Bounds on ground-state correlations in the ionic t–V model on the Cairo pentagonal lattice at n = 7/12

Spinless fermions move on an infinite two-dimensional lattice with sites A, B, C, D, E and F in each cell. Each cell's bonds, with the far end's cell offset in brackets, are of two types:
  α: A–C, A–E, B–D, B–E, B–F(1,0), D–A(1,0), B–C(0,1), F–A(0,1)
  β: C–D, E–F
Coordination numbers are 4 for A and B, and 3 for C, D, E and F.

  H = Σ_bonds [−t T_ij + V n_i n_j] + Σ_sites ε n_i,

with T_ij = c†_i c_j + h.c. and n_i = c†_i c_i. Here t = 1 and V = 1.5; ε = −1 on A and B; ε = 1 on C, D, E and F. There are n = 7/12 fermions per site, or 7/2 per cell, and e is the ground-state energy per site. What can be proved about ⟨n(A00)⟩ and ⟨n(C00) n(D00)⟩ and about other local means, in any ground state averaged over the translations and point symmetries of H? Sites are named by position, so B10 is site B of cell (1,0).

Bounds and proved ranges are rounded outwards (lower ends down, upper ends up). Percentages and ratios come from the printed numbers.

The state's expectation values (moments) have the given density, and obey four more kinds of constraint. Minimizing and maximizing a mean over all symmetric moments that do so is a semidefinite program, whose dual certifies the range.

Positivity: ⟨O†O⟩ ≥ 0 for every O on one bond, and for all linear combinations of the following. Operators are taken from windows: those of radius 0 to 4, counted in bonds, around the site C00 hold 1, 4, 12, 24 and 39 sites. The largest supplies c_i. That of radius 2 supplies n_i; c†_i c_j; c_i c_j; ñ_i c_j. Here a pair i, j is a bond; ñ_i = n_i − ½. Adjoints are included. Positivity is also imposed for all O on the sites A00 B00 C00 D00 E00 F00. These involve 603 moments and give e ≥ 0.0002.

Energy: a ground state lies below every trial state. Uncorrelated sites, filled at random so as to minimize just the on-site terms, have energy 283/384. A Hartree–Fock state with about equal densities on equivalent sites gives e ≤ 0.0756. Separate strips holding 9/10 of the bonds, in matrix-product states of bond dimension 50, give e ≤ 0.0942. So the moments' energy is held below 0.0756.

Stationarity: ⟨[H, O]⟩ = 0 for every number-conserving O. A search among O of low degree gave 17 independent equations with no new moments, raising the bound to 0.0019. An example follows.
O = c†_i c_j − h.c., with i = C11, j = A11, gives after merging equivalent terms
  −2⟨n(A11)⟩ + 2⟨n(C11)⟩ + 2⟨T(A11,C11)⟩ − ⟨T(A11,D11)⟩ + 2⟨T(C11,E11)⟩ + ⟨T(D01,C11)⟩ − ⟨T(B10,A11)⟩ + 1.5⟨n(D11) T(A11,C11)⟩ − 1.5⟨n(C11) T(A11,E11)⟩ − 1.5⟨n(E11) T(A11,C11)⟩ − 1.5⟨n(D01) T(A11,C11)⟩ + 1.5⟨n(B10) T(A11,C11)⟩ = 0.
Without stationarity, the moments found at the lowest and highest ⟨n(A00)⟩ make it 0.69 and −0.89.

Stability: the state is a ground state of H − μN for some chemical potential μ, so ⟨O†[H − μN, O]⟩ ≥ 0. This is imposed for linear combinations of one-site operators from the window of radius 2. Since μ is unknown, they have to conserve N. For Hermitian O it is the sum rule ⟨[O, [H, O]]⟩ ≥ 0:
  O = n(A00) gives 4⟨T(A00,C00)⟩ ≥ 0.

The table has the proved ranges as constraints are added, and then as some are weakened again.
constraints | ⟨n(A00)⟩ | ⟨n(C00) n(D00)⟩ | seconds
single bonds and energy | 0.078 to 0.976 | 0.000 to 0.815 | <0.1
positivity and energy | 0.473 to 0.889 | 0.011 to 0.325 | 2
+ stationarity | 0.568 to 0.809 | 0.047 to 0.277 | 2
+ stability | 0.568 to 0.809 | 0.047 to 0.277 | 2
no energy ceiling | 0.163 to 0.984 | 0.001 to 0.722 | 2
no energy ceiling and no stability | 0.163 to 0.985 | 0.000 to 0.722 | 2
For ⟨n(A00)⟩, stationarity narrows the range by 42%. With no ceiling it is 3.4 times as wide. For ⟨n(C00) n(D00)⟩, stationarity narrows the range by 27%. With no ceiling it is 3.1 times as wide.

With all constraints, the proved ranges are these, beside uncertified values.
mean | bonds apart | proved range | best trial state
⟨n(A00)⟩ | 0 | 0.568 to 0.809 | 0.762
⟨n(C00)⟩ | 0 | 0.470 to 0.591 | 0.494
⟨T(A00,C00)⟩ | 1 | 0.292 to 0.445 | 0.383
⟨T(C00,D00)⟩ | 1 | 0.344 to 0.769 | 0.693
⟨T(A00,B00)⟩ | 2 | −0.202 to 0.117 | −0.119
⟨T(C00,E00)⟩ | 2 | −0.200 to 0.043 | −0.126
⟨T(D00,C10)⟩ | 2 | −0.280 to 0.184 | −0.019
⟨T(A00,D00)⟩ | 2 | −0.148 to 0.042 | −0.063
⟨n(C00) n(D00)⟩ | 1 | 0.047 to 0.277 | 0.124
⟨n(A00) n(C00)⟩ | 1 | 0.227 to 0.352 | 0.340
⟨n(A00) n(D00)⟩ | 2 | 0.293 to 0.445 | 0.375
⟨n(C00) n(E00)⟩ | 2 | 0.186 to 0.388 | 0.240
⟨n(A00) n(B00)⟩ | 2 | 0.323 to 0.682 | 0.577
⟨n(D00) n(C10)⟩ | 2 | 0.115 to 0.468 | 0.244

The energy itself is known to 11% of the 0.6614 gained over the uncorrelated sites: 0.0019 ≤ e ≤ 0.0756.